Boundary terms in a cluster bound for the extended Hubbard model of poly(thieno[3,2-b]thiophene-2,5-diyl)

An infinite chain of C6H2S2 units is modelled by one π orbital on each of the sites A, B, D, E, G, L (carbon); C, F (sulfur). Each cell's bonds, with the far end's cell offset in brackets, are of six types:
  α: A–B, G–L, with t = 2.6
  β: D–E, with t = 2.6
  γ: B–D, E–G, with t = 2.2
  δ: L–A(1), with t = 2.2
  ζ: A–C, F–L, with t = 1.7
  θ: C–E, D–F, with t = 1.7
Coordination numbers are 3 for A, D, E and L, and 2 for B, C, F and G.

  H = Σ_bonds [−t T_ij + V q_i q_j] + Σ_sites (U/2) q_i²,

with T_ij = Σ_σ (c†_iσ c_jσ + h.c.) and q_i = n_i − Z_i. Here V = 4 and U = 10; Z = 1 on A, B, D, E, G and L; Z = 2 on C and F. Energies are in eV. There are n = 5/4 electrons per site, or 10 per cell, and e is the ground-state energy per site.

Take the clusters I = A0 B0 C0 D0 E0 and II = E0 F0 G0 L0 A1, with sites numbered 1 to 5 in that order. Sites are named by position, so B1 is site B of cell 1. Which equalities between the means of equivalent operators raise their lower bound on e most, starting from equal weights?

Bounds are rounded outwards (lower ones down, upper ones up). Gaps and percentages come from the printed numbers.

Averaging a ground state over the lattice's symmetries keeps its energy and gives equivalent terms equal means. The equivalent sites are A ~ L, B ~ G, C ~ F and D ~ E. So if a cluster operator h has the same total coefficient, for each type of term, as one cell of H − μ Σ q_i, then 8e = ⟨h⟩, which is at least the lowest level λ of h over all sectors of particle number and Sᶻ. Each bound has its own best μ, and a cluster's means refer to a mixture of the lowest states of h with the right density. Cluster I has the bonds α 12, β 45, γ 24, ζ 13, θ 35. Cluster II has the bonds α 34, γ 13, δ 45, ζ 24. Equal weights on all their symmetric copies give
  h on I = −2.6(T_12 + T_45) − 2.2 T_24 − 1.7 T_13 − 3.4 T_35 + (10/3)(q_1² + q_4² + q_5²) + 5(q_2² + q_3²) + 4(q_1 q_2 + q_1 q_3 + q_2 q_4 + q_4 q_5) + 8 q_3 q_5 − μ[(2/3)(q_1 + q_4 + q_5) + (q_2 + q_3)],
  h on II = −2.6 T_34 − 2.2(T_13 + T_45) − 1.7 T_24 + (10/3)(q_1² + q_4² + q_5²) + 5(q_2² + q_3²) + 4(q_1 q_3 + q_2 q_4 + q_3 q_4 + q_4 q_5) − μ[(2/3)(q_1 + q_4 + q_5) + (q_2 + q_3)],
and, adding the two λ, e ≥ −2.3717 at μ ≈ 4.05. The largest sector has 100 states. Some of the means that should agree are (uncertified)
  q_1² in I 0.403, q_4² in II 0.428, q_5² in II 0.378;
  q_2² in I 0.409, q_3² in II 0.384;
  q_3² in I 0.478, q_2² in II 0.035;
  q_4² in I 0.435, q_5² in I 0.516, q_1² in II 0.323;
  T_12 in I 1.505, T_34 in II 0.823;
  q_1 q_2 in I −0.250, q_3 q_4 in II −0.158;
  T_24 in I 1.042, T_13 in II 1.588;
  q_2 q_4 in I −0.197, q_1 q_3 in II −0.269;
  T_13 in I 0.866, T_24 in II 0.375;
  q_1 q_3 in I −0.178, q_2 q_4 in II −0.022;
  q_1 in I 0.125, q_4 in II −0.071, q_5 in II 0.134;
  q_2 in I 0.101, q_3 in II 0.156;
  q_3 in I −0.422, q_2 in II −0.035;
  q_4 in I −0.048, q_5 in I 0.244, q_1 in II −0.083.

Upper bounds come from trial states. Uncorrelated sites, filled at random so as to minimize just the on-site terms, have energy 0. A Hartree–Fock state (local spins up to 0.26, hardly any net spin) gives e ≤ −1.4068. Matrix-product states of bond dimension 16, 40 and 100 give e ≤ −1.6318, −1.6416 and −1.6420. A gap is the distance from a lower bound to −1.6420, relative to the energy 1.6420 gained over the uncorrelated sites.

If operators O₁ and O₂ are equivalent in the lattice, a multiple of O₁ − O₂ may be added to h, and the best one forces ⟨O₁⟩ = ⟨O₂⟩. We write S_i for the spin at i, Y_ij = Σ_σ (c†_iσ c_jσ + h.c.)(n_i,−σ − n_j,−σ)² and S_ij = ½ c†_i σ c_j + h.c. (σ being the Pauli matrices). For the five types of operator whose means disagree most, among simple ones on up to three orbitals, imposing just the most violated relation gives
  Y_13 in II − Y_24 in I, with mean 0.684: e ≥ −2.3304;
  T_12 in I − T_34 in II, with mean 0.682: e ≥ −2.3183;
  Y_12 in I − Y_34 in II, with mean 0.663: e ≥ −2.3319;
  q_3² T_24 in I − q_2² T_13 in II, with mean 0.596: e ≥ −2.2984;
  T_12 in II − T_34 in I, with mean 0.570: e ≥ −2.3187.
Each step below makes such trials and keeps the best, reoptimizing all coefficients. An arrow is a translation, and ~ another symmetry.
step | O₁ | O₂ | their sites | ⟨O₁⟩, ⟨O₂⟩ before | both after | lower bound | its rise as a share of the starting gap
1 | q_3² T_24 in I | q_2² T_13 in II | C0 B0 D0 ~ F0 E0 G0 | 0.654, 0.058 | 0.189 | −2.2984 | 10%
2 | Y_13 in II | Y_24 in I | E0 G0 ~ B0 D0 | 1.528, 0.497 | 0.856 | −2.1860 | 15%
3 | q_5² in I | q_1² in II | E0 → E0 | 0.448, 0.176 | 0.362 | −2.1503 | 4.9%
4 | q_4² T_13 in II | q_1² T_24 in I | L0 E0 G0 ~ A0 B0 D0 | 0.641, 0.340 | 0.489 | −2.1255 | 3.4%
5 | q_2 T_34 in II | q_3 T_12 in I | F0 G0 L0 ~ C0 A0 B0 | −0.110, −0.329 | −0.230 | −2.1053 | 2.8%
6 | T_12 in I | T_34 in II | A0 B0 ~ G0 L0 | 1.407, 1.151 | 1.311 | −2.0905 | 2.0%
7 | q_1² in I | q_5² in II | A0 → A1 | 0.411, 0.241 | 0.379 | −2.0729 | 2.4%
8 | q_5 in II | q_4 in II | A1 ~ L0 | 0.251, −0.028 | 0.081 | −2.0595 | 1.8%
9 | q_1 T_24 in II | q_4 T_13 in I | E0 F0 L0 ~ D0 A0 C0 | 0.075, −0.045 | −0.009 | −2.0559 | 0.5%
10 | S_3·S_4 in II | S_1·S_2 in I | G0 L0 ~ A0 B0 | −0.217, −0.301 | −0.242 | −2.0471 | 1.2%
11 | S_2·S_34 in I | S_3·S_12 in II | B0 C0 D0 ~ G0 E0 F0 | 0.102, 0.016 | 0.066 | −2.0421 | 0.7%
12 | q_4² T_12 in I | q_1² T_34 in II | D0 A0 B0 ~ E0 G0 L0 | 0.515, 0.427 | 0.481 | −2.0381 | 0.5%

At step 7 the largest mismatch, 0.200 between q_1 T_34 in II and q_4 T_12 in I, would have gained 0.0026, against 0.0176 for the one kept. Steps 1, 2, 4, 5, 9, 10, 11 and 12 bring in operators that h did not contain. Rounded to three decimals, the final certificate, at μ = 2.715, adds to h
  2.387(q_3² T_24 in I − q_2² T_13 in II) + 0.472(Y_13 in II − Y_24 in I) + 0.713(q_5² in I − q_1² in II) + 2.302(q_4² T_13 in II − q_1² T_24 in I) + 2.119(q_2 T_34 in II − q_3 T_12 in I) + 0.442(T_12 in I − T_34 in II) + 2.356(q_1² in I − q_5² in II) + 0.815(q_5 in II − q_4 in II) + 0.569(q_1 T_24 in II − q_4 T_13 in I) + 1.824(S_3·S_4 in II − S_1·S_2 in I) + 1.01(S_2·S_34 in I − S_3·S_12 in II) + 0.718(q_4² T_12 in I − q_1² T_34 in II).
With 0, 1, 2, … electrons the lowest levels are about 87.64, 55.76, 32.50, 14.94, 1.75, −4.74, −8.282, −8.281, −3.95, 6.97, 21.92 on I; 65.51, 35.99, 10.24, −0.37, −6.46, −7.41, −8.023, −8.022, −7.03, 2.21, 15.79 on II. The proved minima give e ≥ [−8.2821 − 8.0228]/8 ≥ −2.0382. A separate certificate, not shown, has less rounded coefficients, and its own minima over all particle numbers give −2.0381.

Optimizing the weights of H's terms imposes 18 relations and gives −2.0295. Whole families, with P_ij = c†_i↑ c†_i↓ c_j↓ c_j↑ + h.c., X_ij = Σ_σ (c†_iσ c_jσ + h.c.)(n_i,−σ − ½) and R_kij = c†_k↑ c†_k↓ (c_i↓ c_j↑ + c_j↓ c_i↑) + h.c., add to that:
family | more relations | lower bound | share of that gap closed
+ X_ij | 14 | −2.0158 | 3.5%
+ q_i q_j² | 14 | −2.0174 | 3.1%
+ q_i q_j | 3 | −2.0181 | 2.9%
+ S_i·S_j | 6 | −2.0188 | 2.8%
+ q_k S_i·S_j | 12 | −2.0190 | 2.7%
+ q_k² S_i·S_j | 12 | −2.0196 | 2.6%
+ q_k T_ij | 12 | −2.0204 | 2.3%
+ S_k·S_ij | 12 | −2.0207 | 2.3%
+ R_kij | 12 | −2.0208 | 2.2%
+ q_k² T_ij | 12 | −2.0225 | 1.8%
+ q_k q_i q_j | 4 | −2.0239 | 1.4%
+ T_ij | 3 | −2.0265 | 0.8%
+ P_ij | 6 | −2.0270 | 0.6%
+ q_i² q_j² | 6 | −2.0282 | 0.3%
+ Y_ij | 6 | −2.0285 | 0.3%
+ the families on up to two orbitals together | 58 | −2.0084 | 5.4%
The first eight families' largest mismatches at the optimized weights are X_43 in I 0.003 against X_12 in II −0.057; q_1 q_2² in II 0.059 against q_4 q_3² in I −0.001; q_3 q_4 in I 0.001 against q_1 q_2 in II −0.056; S_1·S_2 in II −0.0002 against S_3·S_4 in I −0.021; q_4 S_1·S_3 in I 0.010 against q_1 S_2·S_4 in II −0.001; q_1² S_2·S_4 in I −0.079 against q_4² S_1·S_3 in II −0.091; q_1 T_24 in II 0.026 against q_4 T_13 in I −0.043; S_1·S_23 in I −0.157 against S_4·S_23 in II −0.185.
The last row took 3 s from a warm start, and the twelve chosen relations reach 92% of its gain over their starting point.

The gap 0.3664 of the best bound splits among the terms of H by the difference of their uncertified means:
term | coefficient per site | mean in the bound | in the best trial state | part of the gap
q_i² on A and L | 1.25 | 0.4018 | 0.3483 | −0.067
q_i² on B and G | 1.25 | 0.4018 | 0.3298 | −0.090
q_i² on C and F | 1.25 | 0.1839 | 0.1457 | −0.048
q_i² on D and E | 1.25 | 0.4031 | 0.3612 | −0.052
T_ij on α bonds | −0.65 | 1.2895 | 1.5171 | −0.148
q_i q_j on α bonds | 1 | −0.2241 | −0.2300 | −0.006
T_ij on β bonds | −0.325 | 1.2909 | 1.4287 | −0.045
q_i q_j on β bonds | 0.5 | −0.2244 | −0.2142 | 0.005
T_ij on γ bonds | −0.55 | 1.3289 | 0.7623 | 0.312
q_i q_j on γ bonds | 1 | −0.2400 | −0.1108 | 0.129
T_ij on δ bonds | −0.275 | 1.1618 | 0.5837 | 0.159
q_i q_j on δ bonds | 0.5 | −0.1682 | −0.0859 | 0.041
T_ij on ζ bonds | −0.425 | 0.6764 | 0.5591 | 0.050
q_i q_j on ζ bonds | 1 | −0.0842 | −0.0673 | 0.017
T_ij on θ bonds | −0.425 | 0.7526 | 0.5431 | 0.089
q_i q_j on θ bonds | 1 | −0.0867 | −0.0665 | 0.020

Result: −2.0084 ≤ e ≤ −1.6420 eV, a gap of 22%. The lower bound comes from adding the families on up to two orbitals together, by a separate certificate that is not shown. The best mean-field energy found, −1.4068, is too high by 0.2352 to 0.6016.